Four protons and four neutrons in the 0f7/2 shell with an attraction in J = 6 pairs alone: bounds on the lowest I = 7, T = 0 level

Four protons and four neutrons occupy one j = 7/2 orbit, a finite basis of 16 states. In MeV,
H = −n₆,
where n_J counts the pairs of angular momentum J = 0, …, 7 (isospin 1 for even J, 0 for odd). The lowest level thus has as many J = 6 pairs as its quantum numbers permit. Bound E, the lowest of the eleven levels with total spin I = 7 and isospin T = 0.

Bounds are rounded outwards (lower ones down, upper ones up). Gaps and percentages come from the printed numbers.

⟨H⟩ depends only on the mean n_J ≥ 0, so minimizing it under any conditions that every state obeys bounds E from below. There are 8·7/2 = 28 pairs, so E ≥ 28·(−1) = −28. Written as a sum over pairs, T² fixes Y = n₀ + n₂ + n₄ + n₆ at T(T + 1)/2 + 3·8·6/8 = 18. Likewise I² fixes X = 2 n₁ + 6 n₂ + 12 n₃ + 20 n₄ + 30 n₅ + 42 n₆ + 56 n₇ at I(I + 1) + 8·6·j(j + 1) = 56 + 756 = 812. These sum rules give −18.00, at n₁ = 32/5, n₃ = 18/5 and n₆ = 18.

The square of the rank-k multipole operator (k = 2, …, 7) can't be negative. Recoupled into pairs, it is G_k = 8 + 2 Σ R_k(J) n_J ≥ 0, with R_k(J) = −8(−1)^J{7/2 7/2 J; 7/2 7/2 k} (a 6j symbol). The isovector one (k ≥ 1) is G′_k = 24 + 2 (Σ_(J even) − 3 Σ_(J odd)) R_k(J) n_J ≥ 0. The SO(5) quasi-spin Casimir gives n₀ = [(8 − v)(14 − v)/4 + t(t + 1)]/8 at seniority v and reduced isospin t. State counting allows (v, t) = (4, 0), (6, 1) and (8, 0), with n₀ = 5/4, 3/4 and 0, so n₀ ≤ 5/4.

Of these 14 inequalities the minimum violates four. Each step imposes the violated one that raises the bound most. Bounds come from the unrounded minima.
1. G₃ = 8 − (462 n₀ + 286 n₁ + 22 n₂ − 186 n₃ − 202 n₄ + 6 n₅ + 238 n₆ − 98 n₇)/231 is −15.6 there. Imposing G₃ ≥ 0 gives E ≥ −15.98, at n₂ = 88/63, n₃ = 10, n₄ = 48/77 and n₆ ≈ 15.98. In its place, G′₂ (which was −20) would give −17.09, G′₇ (which was −11) would give −17.15 and G₄ (which was −2.5) would give no gain.
2. G₄ = 8 + (1386 n₀ + 506 n₁ − 462 n₂ − 606 n₃ + 154 n₄ + 618 n₅ − 462 n₆ + 98 n₇)/693 is −12.2 there. Imposing G₄ ≥ 0 gives E ≥ −13.33, at n₁ = 142/77, n₃ = 164/33, n₄ ≈ 4.68, n₅ ≈ 3.19 and n₆ ≈ 13.32. In its place, G′₃ (which was −16) would give −14.57, G′₆ (which was −9.1) would give −14.86 and G₂ (which was −0.81) would give −15.74.
3. G₂ = 8 + (210 n₀ + 170 n₁ + 98 n₂ + 10 n₃ − 70 n₄ − 110 n₅ − 70 n₆ + 98 n₇)/105 is −3.88 there. Imposing G₂ ≥ 0 gives E ≥ −12.91, at n₁ = 8/3, n₃ = 14/3, n₄ = 56/11, n₅ = 64/39, n₆ = 142/11 and n₇ = 40/39.
Now all 14 hold. The linear program's multipliers give a certificate, in which no term after the first is negative in this sector. Using Σ n_J = 28,
H = −142/11 + (1/22) n₀ + (7/22) n₂ + (21/64) G₃ + (9/32) G₄ + (75/704) G₂ − (9/44) (Y − 18) − (1/176) (X − 812) ≥ −142/11.
Leaving out one group at a time, the linear program falls to −16.13 without the odd-rank G_k and to −14.57 without the even-rank G_k, and can spare seniority or the G′_k.

Trial states in this sector bound E from above. One of greatest G₂, with n_J ≈ 0.75, 1.07, 4.48, 1.98, 5.29, 1.93, 7.48, 5.02, gives E ≤ −7.47. The best I = 7, T = 0 vector in 150 determinants (0.2 s), with n_J ≈ 0.07, 1.33, 3.70, 2.41, 4.87, 3.18, 9.36, 3.07, gives E ≤ −9.36. The best vector's excess of 3.55 MeV over −12.91 comes from the certificate's terms (multiplier times value in the unrounded state), led by (21/64)·3.63 for G₃ (34%), (7/22)·3.70 for n₂ (33%), (9/32)·2.65 for G₄ (21%) and (75/704)·4.03 for G₂ (12%).

For O of the form a†a†a† (T1) or a†a†a (T2), the three-body terms of O†O + OO† ≥ 0 cancel, which leaves 37 matrix conditions on the n_J, of size ≤ 8. Step 3 violates 21, above all T2 at rank 3/2 and isospin 1/2. That one implies −96 n₀ − 19 n₁ + 133 n₂ + 34 n₃ − 10 n₄ + 55 n₅ − 36 n₆ + 25 n₇ ≥ 0, where step 3 has −292, and this cut alone gives −12.43. With all 37, a minimum (uncertified) has n_J ≈ 0.04, 2.20, 1.58, 3.06, 5.29, 2.91, 11.09, 1.83.
conditions | E ≥ | gap | time
sum rules | −18.00 | 864% | <1 ms
linear program | −12.91 | 355% | 2 ms
+ T1 | −11.53 | 217% | 30 ms
+ T2 | −11.09 | 173% | 70 ms
Gaps to the upper bound are shares of the 1.00 MeV of binding below −8.36, the mean energy of all T = 0 states. So −11.09 ≤ E ≤ −9.36 MeV, with the lower bound from the T2 row, whose own certificate isn't printed.

For 8 nucleons and I = 7, each isospin has its own value of Y, and so its own two lower bounds and upper bound:
T | levels | linear program | + T1, T2 | E ≤
0 | 11 | −12.91 | −11.09 | −9.36
1 | 20 | −13.07 | −11.29 | −10.12
2 | 5 | −13.13 | −11.68 | −10.84
3 | 1 | −13.22 | −12.29 | −11.37
The best trial state has T = 3, but these figures don't exclude T = 2 as the lowest.